Concavity between exact solutions for a sextic potential in two dimensions

(a) A particle in two dimensions has H = −∇² + V with V = 4r⁶ + 2r⁴ − 47r²/4 (ħ²/2m = 1). E₀ is its lowest energy. Enclose E₀ using nearby potentials whose lowest states are known in closed form.
(b) As in (a), with V = 4r⁶ + 4r⁴ − 11r².
(c) As in (a), with V = 4r⁶ + 8r⁴ − 8r².

Bounds, including those on roots, are rounded outwards (lower ones down, upper ones up). Gaps and percentages come from the rounded numbers as printed.

(a) The ground state has no node, so work among radial states. Here ∇²ψ = ψ″ + ψ′/r, with weight r.

Let λ be the coefficient of r² in V, here −47/4. The lowest level E(λ) is a minimum of linear functions, so it is concave. With φ = e^(−r⁴/2 − r²/4),
  Hφ = [(λ + 31/4)r² + 1]φ
  H(r²φ) = [(λ + 63/4)r⁴ + 3r² − 4]φ
  H(r⁴φ) = [(λ + 95/4)r⁶ + 5r⁴ − 16r²]φ
At λ = −8N − 31/4, H keeps polynomials of degree N in r², times φ. The N + 1 eigenfunctions so found have at most N nodes, so they are the lowest.

N = 0, λ = −31/4: E = 1.

N = 1, λ = −63/4: the matrix [[1, −4], [−8, 3]] has the characteristic polynomial E² − 4E − 29, with lowest root 2 − √33, between −3.7446 and −3.7445.

N = 2, λ = −95/4: the matrix [[1, −4, 0], [−16, 3, −16], [0, −8, 5]] has the characteristic polynomial E³ − 9E² − 169E + 433, with lowest root between −10.6613 and −10.6612.

The chord from N = 0 to 1 lies under the curve, so E₀ ≥ (1/2)(1) + (1/2)(−3.7446) ≥ −1.3723. The chord from N = 2 to 1, continued, lies over it: E₀ ≤ (3/2)(−3.7445) − (1/2)(−10.6613) ≤ −0.2861.

A trial state does better. Take ψ = (1 + 4r²)φ with φ = e^(−2r²), so that ψ′/φ = 4r − 16r³. Averaging over the normalized φ², ⟨rⁿ⁺²⟩/⟨rⁿ⟩ = (n + 2)/8, so ⟨r²⟩ = 1/4, ⟨r⁴⟩ = 1/8, ⟨r⁶⟩ = 3/32, ⟨r⁸⟩ = 3/32 and ⟨r¹⁰⟩ = 15/128. Then
  norm = ⟨16r⁴ + 8r² + 1⟩ = 2 + 2 + 1 = 5
  kinetic = ⟨256r⁶ − 128r⁴ + 16r²⟩ = 24 − 16 + 4 = 12
  potential = ⟨64r¹⁰ + 64r⁸ − 168r⁶ − 92r⁴ − 47r²/4⟩ = 15/2 + 6 − 63/4 − 23/2 − 47/16 = −267/16
and E₀ ≤ (12 − 267/16)/5 = −15/16 = −0.9375.

So −1.3723 ≤ E₀ ≤ −0.9375, a gap of 8.8% of the zero-point energy (4.95). Numerically (uncertified) E₀ ≈ −1.13391. On the same scale the lower bound misses it by 4.8%, and the upper bounds −0.2861 and −0.9375 by 17% and 4.0%.

(b) Let λ be the coefficient of r² in V, here −11. With φ = e^(−r⁴/2 − r²/2),
  Hφ = [(λ + 7)r² + 2]φ
  H(r²φ) = [(λ + 15)r⁴ + 6r² − 4]φ
  H(r⁴φ) = [(λ + 23)r⁶ + 10r⁴ − 16r²]φ
At λ = −8N − 7, H keeps polynomials of degree N in r², times φ.

N = 0, λ = −7: E = 2.

N = 1, λ = −15: the matrix [[2, −4], [−8, 6]] has the characteristic polynomial (E + 2)(E − 10), with lowest root −2.

N = 2, λ = −23: the matrix [[2, −4, 0], [−16, 6, −16], [0, −8, 10]] has the characteristic polynomial E³ − 18E² − 100E + 776, with lowest root between −7.7623 and −7.7622.

The chord from N = 0 to 1 lies under the curve, so E₀ ≥ (1/2)(2) + (1/2)(−2) ≥ 0. The chord from N = 2 to 1, continued, lies over it: E₀ ≤ (3/2)(−2) − (1/2)(−7.7623) ≤ 0.8812.

A trial state does better. Take ψ = (1 + 3r²)φ with φ = e^(−2r²), so that ψ′/φ = 2r − 12r³. Averaging over the normalized φ², ⟨rⁿ⁺²⟩/⟨rⁿ⟩ = (n + 2)/8, so ⟨r²⟩ = 1/4, ⟨r⁴⟩ = 1/8, ⟨r⁶⟩ = 3/32, ⟨r⁸⟩ = 3/32 and ⟨r¹⁰⟩ = 15/128. Then
  norm = ⟨9r⁴ + 6r² + 1⟩ = 9/8 + 3/2 + 1 = 29/8
  kinetic = ⟨144r⁶ − 48r⁴ + 4r²⟩ = 27/2 − 6 + 1 = 17/2
  potential = ⟨36r¹⁰ + 60r⁸ − 71r⁶ − 62r⁴ − 11r²⟩ = 135/32 + 45/8 − 213/32 − 31/4 − 11/4 = −117/16
and E₀ ≤ (17/2 − 117/16)/(29/8) = 19/58 < 0.3276.

So 0.0000 ≤ E₀ ≤ 0.3276, a gap of 7.2% of the zero-point energy (4.55). Numerically (uncertified) E₀ ≈ 0.18156. On the same scale the lower bound misses it by 4.0%, and the upper bounds 0.8812 and 0.3276 by 15% and 3.2%.

(c) Let λ be the coefficient of r² in V, here −8. With φ = e^(−r⁴/2 − r²),
  Hφ = [(λ + 4)r² + 4]φ
  H(r²φ) = [(λ + 12)r⁴ + 12r² − 4]φ
  H(r⁴φ) = [(λ + 20)r⁶ + 20r⁴ − 16r²]φ
At λ = −8N − 4, H keeps polynomials of degree N in r², times φ.

N = 0, λ = −4: E = 4.

N = 1, λ = −12: the matrix [[4, −4], [−8, 12]] has the characteristic polynomial E² − 16E + 16, with lowest root 8 − 4√3, between 1.0717 and 1.0718.

N = 2, λ = −20: the matrix [[4, −4, 0], [−16, 12, −16], [0, −8, 20]] has the characteristic polynomial E³ − 36E² + 176E + 832, with lowest root between −2.8865 and −2.8864.

The chord from N = 0 to 1 lies under the curve, so E₀ ≥ (1/2)(4) + (1/2)(1.0717) ≥ 2.5358. The chord from N = 2 to 1, continued, lies over it: E₀ ≤ (3/2)(1.0718) − (1/2)(−2.8865) ≤ 3.051.

A trial state does better. Take ψ = (1 + 2r²)φ with φ = e^(−5r²/2), so that ψ′/φ = −10r³ − r. Averaging over the normalized φ², ⟨rⁿ⁺²⟩/⟨rⁿ⟩ = (n + 2)/10, so ⟨r²⟩ = 1/5, ⟨r⁴⟩ = 2/25, ⟨r⁶⟩ = 6/125, ⟨r⁸⟩ = 24/625 and ⟨r¹⁰⟩ = 24/625. Then
  norm = ⟨4r⁴ + 4r² + 1⟩ = 8/25 + 4/5 + 1 = 53/25
  kinetic = ⟨100r⁶ + 20r⁴ + r²⟩ = 24/5 + 8/5 + 1/5 = 33/5
  potential = ⟨16r¹⁰ + 48r⁸ + 4r⁶ − 24r⁴ − 8r²⟩ = 384/625 + 1152/625 + 24/125 − 48/25 − 8/5 = −544/625
and E₀ ≤ (33/5 − 544/625)/(53/25) = 3581/1325 < 2.7027.

So 2.5358 ≤ E₀ ≤ 2.7027, a gap of 3.9% of the zero-point energy (4.30). Numerically (uncertified) E₀ ≈ 2.63670. On the same scale the lower bound misses it by 2.3%, and the upper bounds 3.0510 and 2.7027 by 9.6% and 1.5%.